Closing an energy window from both sides: the valence electrons of MgSi⁺ at 2.53 Å

MgSi⁺, with its nuclei 2.53 Å apart along z. We keep 5 electrons in 8 localized ROHF/cc-pVTZ orbitals of the doublet, and freeze the other 20. Filled in the mean field: 1 = s(Si), 2 = σ(Mg–Si). Half filled: 3 = px(Si). Empty: 4 = py(Si), 5 = py(Mg), 6 = pz(Mg), 7 = px(Mg), 8 = σ*(Mg–Si).

H = Σ h_pq E_pq + ½ Σ (pq|rs)(E_pq E_rs − δ_qr E_ps), where E_pq = a_p†a_q + b_p†b_q, and a and b annihilate up and down electrons. Our bounds are for this finite model, defined by these rounded integrals, with h_pq = h_qp, (pq|rs) = (qp|rs) = (rs|pq) and all others zero. Repulsion integrals under 8 were replaced by their mean field. All energies are in millihartree.
h11 = −1928, h22 = −1692, h33 = −1647, h44 = −1651, h55 = −1071, h66 = −1005, h77 = −1087, h88 = −1429, h12 = −190, h16 = 89, h18 = 75, h26 = −131, h28 = 215, h37 = 101, h45 = −42, h68 = 73
(11|11) = 421, (11|22) = 264, (11|33) = 350, (11|44) = 376, (11|55) = 161, (11|66) = 157, (11|77) = 180, (11|88) = 309, (22|22) = 352, (22|33) = 279, (22|44) = 267, (22|55) = 244, (22|66) = 231, (22|77) = 243, (22|88) = 296, (33|33) = 352, (33|44) = 323, (33|55) = 175, (33|66) = 167, (33|77) = 196, (33|88) = 287, (44|44) = 383, (44|55) = 169, (44|66) = 158, (44|77) = 178, (44|88) = 291, (55|55) = 259, (55|66) = 231, (55|77) = 224, (55|88) = 205, (66|66) = 282, (66|77) = 227, (66|88) = 192, (77|77) = 247, (77|88) = 212, (88|88) = 295
(12|12) = 22, (13|13) = 66, (14|14) = 80, (16|16) = 12, (17|17) = 11, (18|18) = 49, (23|23) = 24, (24|24) = 13, (25|25) = 33, (26|26) = 29, (27|27) = 27, (28|28) = 63, (34|34) = 20, (37|37) = 22, (38|38) = 15, (48|48) = 15, (56|56) = 17, (57|57) = 14, (58|58) = 24, (67|67) = 16, (78|78) = 25
(11|12) = 10, (11|16) = −47, (11|18) = 19, (11|26) = 30, (11|28) = −84, (11|37) = −56, (22|12) = 37, (22|18) = −48, (22|26) = 39, (22|28) = −18, (22|68) = 9, (33|12) = 29, (33|16) = −31, (33|18) = −18, (33|26) = 34, (33|28) = −62, (33|37) = −42, (33|68) = 12, (44|12) = 24, (44|16) = −38, (44|26) = 31, (44|28) = −72, (44|37) = −43, (44|68) = 10, (55|16) = 10, (55|18) = −28, (55|28) = 37, (55|37) = 18, (66|16) = 17, (66|18) = −26, (66|26) = −24, (66|28) = 30, (66|37) = 16, (66|68) = −14, (77|18) = −25, (77|28) = 28, (77|37) = 17, (88|12) = 23, (88|16) = −21, (88|18) = −19, (88|26) = 27, (88|28) = −44, (88|37) = −19
(12|18) = −28, (12|26) = 10, (12|28) = −16, (13|17) = −24, (13|23) = 20, (13|38) = −9, (14|24) = 14, (14|25) = 13, (14|46) = −8, (16|26) = −8, (16|28) = 19, (16|37) = 13, (17|27) = −8, (18|37) = −8, (23|27) = 13, (23|38) = −9, (23|78) = 16, (24|25) = 8, (24|48) = −12, (25|58) = 27, (26|28) = −11, (26|68) = 11, (27|67) = −8, (27|78) = 24, (28|37) = 28

We want a narrow window on the energy E of the lowest doublet. Is the lower bound or the trial state more at fault? The variational 2-RDM (two-electron reduced density matrix) lower bound, or bootstrap, is a semidefinite program. Its unknowns are the one- and two-body moments (expectation values), and it minimizes ⟨H⟩ under conditions that the true state meets. The moments that it finds, the minimizer, need not be those of any state. They can be taken real, and averaged over spin rotations and the changes of orbitals' signs that leave H unchanged. For an open shell, averaging over rotations makes the program smaller but the bound weaker. We start with the sum rules ⟨N⟩ = 5, ⟨E_pq N⟩ = 5⟨E_pq⟩ and ⟨S²⟩ = ¾, and with ⟨O†O⟩ ≥ 0 for every O that removes two electrons (the P condition), adds two (Q) or moves one (G). At each step we try further conditions, going on to larger ones, up to a limit, if none gains much. We shortlist them by their results, and from that list keep the cheapest that gains at least three quarters as much as the best. We then try some larger trial states, and take the smallest that would gain more than that condition did. As if full CI were out of reach, we allow at most 856 coefficients.

For orbital 1, say, n1 = E11, q1 = n1 − 1, S1 is its spin, and z1 and s1 project on zero and single occupation. A configuration lists the number of electrons in each orbital. The upper bound comes from a cheap configuration-interaction (CI) trial state, here CI in the configurations 22100000, 02120000, 20100002, 21000011, 02100002, 11100101, 20102000, 20100200, 20100020 and 11111000, at −5962.024. Its main configurations, with their weights rounded down, are 22100000 95.9%, 02120000 1.8%, 20100002 0.72%, 21000011 0.46%, 02100002 0.25%, 20102000 0.20%. We start from the minimizer's likeliest configuration, and add others, now and later, in order of their gains in perturbation theory. Numbers are computed in floating point unless they are called proved. Proved bounds are rounded outwards. Unproved energies and gains can be off by 1 in their last digit, as we round them so that they add up. Working uses the printed numbers, an expectation value given without working uses the unrounded moments, and a 0 may be a small number rounded.

Step 1. P, Q and G give −5987.710, which leaves a gap of 25.686. We show a few of the moments, rounded, in units of 10⁻⁴. We mostly pick ones that differ a lot from the trial state's, or that a test below depends on.
moment | meaning | trial state | minimizer
q3 | excess electrons in px(Si) | −46 | −3321
s3 | px(Si) singly occupied | 9954 | 6525
z1 | s(Si) empty | 209 | 507
S1·S4 | spin correlation of s(Si) and py(Si) | −8 | 149
S3·S7 | spin correlation of px(Si) and px(Mg) | 0 | −130
S4·S7 | spin correlation of py(Si) and px(Mg) | 0 | −123
E82 | an electron from σ(Mg–Si) to σ*(Mg–Si) | 0 | 16
Against the trial state, the minimizer changes the terms of H that move no electrons by +61.84. Among the others, it saves most on moving an electron from σ(Mg–Si) to σ*(Mg–Si) (−10.35), then an electron from py(Si) to py(Mg) (−10.22), then an electron from pz(Mg) to σ*(Mg–Si) (−10.03).

Erdahl's T1 condition is ⟨O†O + OO†⟩ ≥ 0 for any sum O of products of three annihilators. The three-body terms cancel. T2 is like T1, but for products of a creator followed by two annihilators. The negative eigenvalues of the whole T1 matrix, over spin orbitals, add up to −2737 in those units, with most weight on products of the orbitals 134 (14%), 148 (10%), 144 (7%) and 118 (6%). Those of T2 add up to −14932, led by 2†14 (3%), 1†14 (3%), 1†13 (3%) and 2†28 (3%).

To find the numbered tests, we scan thousands of simple inequalities at the minimizer, and pick a few that it breaks, favouring short ones with a large estimated gain.

(1) The spin of py(Si) can couple to s(Si) only while that holds one electron, and S1·S4 is −¾ in a singlet and ¼ in a triplet. So S1·S4 ≤ ¼ s1.
⟨¼ s1 − S1·S4⟩ = ¼(181) − 149 ≈ −104, which is impossible. The trial state gives 16.

(2) The spin of px(Mg) can't pair fully with px(Si) and py(Si) at once. They have spin j ≤ 1, and its product with a spin ½ is at least −(j + 1)/2. So S7·(S3 + S4) ≥ −s7.
⟨s7 + S3·S7 + S4·S7⟩ = 189 + (−130) + (−123) = −64, which is impossible. The trial state gives 46. Mixing in 64/110 ≈ 58% of the trial state would repair it, so alone it can close at most that much of the gap.

T2′ extends T2 by letting each of its two squares add its own single annihilators, on any of the same orbitals, to O. Braces limit O to some orbitals. Three sets in braces give the orbitals for each of O's three factors. Doublet or quartet limits O to that spin. We can ask that a few orbitals have a positive reduced density matrix, with only the electron numbers and spins that the other orbitals can complete. Its higher moments are new unknowns, shared with any other condition on those orbitals. Three-positivity is ⟨O†O⟩ ≥ 0 for every O with terms of degree one and three, with the three-body moments as new unknowns.
A condition's cost is its number of Lagrange multipliers: one for an equation or inequality, and r(r + 1)/2 for each spin block with r rows, which makes 6304 for P, Q and G. Its least eigenvalue is that of its matrix at the current minimizer, in the moments' units, with a row for each distinct product of operators. Its gain is the rise in the bound when we add it and solve again. A density matrix has a row for each allowed state. Higher moments are chosen to make the least eigenvalue as large as possible, even where kept conditions share them.
To search for good orbitals for a type of condition, we estimate the gains of many choices, solve with up to three of the most promising, and list the best. Other candidates may just take the orbitals of a numbered test. In all we solve with 11 conditions, and list 7.
condition | cost | least eigenvalue | gain
(2) alone | 1 | – | 0.021
density matrix of {1,4} | 15 | −52 | 0.561
density matrix of {3,4,7} | 104 | −4.3 | 0.115
T2′ on {1}†{2,3}{1,3,7,8} | 353 | −199 | 0.914
T2′ on {1,2,4} | 606 | −153 | 0.733
doublet T2 on {1,2,4}†{1,2}{1,4,5,8} | 1035 | −162 | 1.298
three-positivity on {1,2,4} | 1094 | −84 | 1.068
We keep doublet T2 on {1,2,4}†{1,2}{1,4,5,8}, and the gap falls to 24.388.

We can also lower the upper bound. The trial state has 19 coefficients, one for each spin-adapted configuration, and we try some with more.
trial state | coefficients | fall in energy
the same CI with 20100101, 11100002, 02200010, 11100200, 12000011, 11100020, 21100001 and 20200010 added | 33 | 6.509
CI with a fixed number of electrons in each group of orbitals (2 in {1,6}, 2 in {2,8}, 1 in {3,4}, 0 in {5}, 0 in {7}) | 34 | −19.333
CI with at most one singly occupied orbital | 168 | −2.769
CISD (up to two electrons moved from 22100000) | 208 | 9.900
We move to the same CI with 20100101, 11100002, 02200010, 11100200, 12000011, 11100020, 21100001 and 20200010 added, at −5968.533, and the gap falls to 17.879.

Step 2.
moment | meaning | trial state | minimizer
q3 | excess electrons in px(Si) | −38 | −2493
s3 | px(Si) singly occupied | 9933 | 7419
z1 | s(Si) empty | 215 | 476
S1·S3 | spin correlation of s(Si) and px(Si) | 3 | 166
E82 | an electron from σ(Mg–Si) to σ*(Mg–Si) | −21 | 15

The negative eigenvalues of T1 add up to −1745, led by 134 (14%), 118 (8%), 228 (7%) and 138 (6%). Those of T2 add up to −11938, led by 1†13 (3%), 2†28 (3%), 1†12 (2%) and 8†28 (2%).

(3) W = S1·S6 − 3 S1·S3 vanishes unless s(Si) has an unpaired electron. If only orbital 6 has one too, W ≥ −¾, and if only 3 has, W ≥ −¾. If both have, W is −½ in the quartet and ½ ± ½√13 in the doublets. So, rounding down, W ≥ −(11/8) s1.
⟨(11/8) s1 + S1·S6 − 3 S1·S3⟩ = (11/8)(232) + (−84) − 3(166) = −263, which is impossible. The trial state gives 103. So alone it can close at most 263/366 ≈ 72% of the gap.

We solve with 11 conditions, and list 7.
condition | cost | least eigenvalue | gain
(3) alone | 1 | – | 0.157
density matrix of {1,3,6} | 104 | −14 | 0.312
doublet T2 on {1,8}†{3,7}{1,2,6,8} | 528 | −200 | 1.219
three-positivity on {1,2,3} | 1094 | −82 | 0.477
three-positivity on {1,2,4} | 1094 | −29 | 0.199
T2 on {1,8}†{2,3,7}{1,3,6,7,8} | 1678 | −200 | 1.388
T1 on {1,2,8}{1,2,3,4}{2,3,4,7,8} | 1901 | −141 | 1.923
We keep T1 on {1,2,8}{1,2,3,4}{2,3,4,7,8}, and the gap falls to 15.956.

trial state | coefficients | fall in energy
the same CI with 21100100 and 00120002 added | 36 | 0.823
CISD (up to two electrons moved from 22100000) | 208 | 3.391
multireference CISD (up to two electrons moved from 22100000, 02120000 or 20100002) | 459 | 4.617
CISDT (up to three electrons moved from 22100000) | 608 | 4.028
We move to CISD (up to two electrons moved from 22100000), at −5971.924, and the gap falls to 12.565.

Step 3.
moment | meaning | trial state | minimizer
q3 | excess electrons in px(Si) | −76 | −3338
s3 | px(Si) singly occupied | 9891 | 6541
z1 | s(Si) empty | 237 | 424
S1·S3 | spin correlation of s(Si) and px(Si) | 8 | 93
E54 | an electron from py(Si) to py(Mg) | 62 | 1070
Against the trial state, the minimizer changes the terms of H that move no electrons by +41.66. Among the others, it saves most on moving an electron from py(Si) to py(Mg) (−9.98), then an electron from σ(Mg–Si) to σ*(Mg–Si) (−7.35), then a pair from s(Si) to px(Si) (−6.49).

The negative eigenvalues of T1 add up to −882, led by 116 (10%), 228 (8%), 118 (6%) and 148 (5%). Those of T2 add up to −10095, led by 2†28 (3%), 1†12 (2%), 1†16 (2%) and 1†18 (2%).

(4) The spin of px(Si) can couple to s(Si) only while that holds one electron. So S1·S3 ≤ ¼ s1.
⟨¼ s1 − S1·S3⟩ = ¼(287) − 93 = −21.25, which is impossible. The trial state gives 33.

We solve with 17 conditions, and list 9. From a long list like this one we also drop some at random, but never the best of all.
condition | cost | least eigenvalue | gain
density matrix of {1,3} | 15 | −11 | 0.036
T2′ on {1,2,8} | 606 | −41 | 0.336
three-positivity on {1,2,8} | 1094 | −27 | 0.428
T2 on {1,8}†{2,3,7}{1,3,6,7,8} | 1678 | −86 | 0.554
T1 on {1,2,3}{1,3,6,7,8}{2,3,6,7,8} | 2143 | −55 | 0.129
doublet T2 on {1,7,8}†{2,3,7}{1,2,6,8} | 2415 | −91 | 0.600
T1 on {1,2,3,4,6,8} | 2695 | −36 | 0.313
T2′ on {1,2,6,8} | 2928 | −74 | 1.068
T2 on {1,2,4,6,8}†{1,2,4}{1,2,6,8} | 6085 | −80 | 1.431
We keep T2 on {1,2,4,6,8}†{1,2,4}{1,2,6,8}, and the gap falls to 11.134.

trial state | coefficients | fall in energy
the same CI with 00120002, 01020011 and 01200011 added | 213 | 0.584
the same CI with 00120002, 01020011, 01200011, 00120101, 00120200, 00122000, 11000111 and 00120020 added | 223 | 1.013
multireference CISD (up to two electrons moved from 22100000, 02120000 or 20100002) | 459 | 1.226
CISDT (up to three electrons moved from 22100000) | 608 | 0.637
The condition gained more, so the trial state stays.

Step 4.
moment | meaning | trial state | minimizer
n4 | electrons in py(Si) | 384 | 2865
q3 | excess electrons in px(Si) | −76 | −2711
s3 | px(Si) singly occupied | 9891 | 7202
E54 | an electron from py(Si) to py(Mg) | 62 | 914
E82 | an electron from σ(Mg–Si) to σ*(Mg–Si) | −18 | −22

The negative eigenvalues of T1 add up to −686, led by 228 (11%), 116 (8%), 118 (7%) and 225 (6%). Those of T2 add up to −7251, led by 1†13 (3%), 2†28 (2%), 8†28 (2%) and 1†17 (2%).

We solve with 7 conditions, and list 5.
condition | cost | least eigenvalue | gain
T2′ on {1,2,6,8} | 2928 | −24 | 0.290
three-positivity on {1,2,6,8} | 5732 | −35 | 0.886
doublet T2 on {1,2,5,8}†{1,2,8}{1,3,4,5,7,8} | 8256 | −75 | 0.699
T2 on {1,5,7,8}†{1,2,3}{3,5,6,7,8} | 8382 | −83 | 0.472
T1 on {1,2,8}{1,2,3,4,5,6,8}{2,3,4,5,6,7,8} | 8956 | −66 | 0.841
We keep three-positivity on {1,2,6,8}, and the gap falls to 10.248.

trial state | coefficients | fall in energy
the same CI with 00120002, 01020011 and 01200011 added | 213 | 0.584
the same CI with 00120002, 01020011, 01200011, 00120101, 00120200, 00122000, 11000111 and 00120020 added | 223 | 1.013
multireference CISD (up to two electrons moved from 22100000, 02120000 or 20100002) | 459 | 1.226
CI with at most three singly occupied orbitals | 728 | −2.552
We move to the same CI with 00120002, 01020011, 01200011, 00120101, 00120200, 00122000, 11000111 and 00120020 added, at −5972.937, and the gap falls to 9.235.

We stop here, at our limit of four steps.

These four additions cost 14753. Leaving out each addition in turn would lose 0.039, 1.697, 0.444 and 0.886. For comparison, with the last trial state, P, Q and G would leave 10.501 with all of T1 at a cost of 15792, or 1.919 with all of T2′ at a cost of 164856.

For the member of the multiplet with Sz = S, which S₊ annihilates, instead of the average over rotations, P, Q and G alone would cost 18200 and leave an energy gap of 8.915.

For the conditions that we kept, the Lagrange multipliers write H as a constant plus terms with nonnegative expectation values (a sum-of-squares certificate, too long to print). Rounding them and the trial state, checking in exact arithmetic and rounding the result outwards proves −5982.172 ≤ E ≤ −5972.937.
Evaluating the certificate in the trial state shows where the remaining gap is, rounded so as to add up: 1.811 in P, 0.978 in Q, 3.901 in G, 0.125 in doublet T2 on {1,2,4}†{1,2}{1,4,5,8}, 1.235 in T1 on {1,2,8}{1,2,3,4}{2,3,4,7,8}, 0.685 in T2 on {1,2,4,6,8}†{1,2,4}{1,2,6,8} and 0.500 in three-positivity on {1,2,6,8}. Full CI, which is affordable here, gives −5973.649, so 0.712 of the gap is the trial state's own error.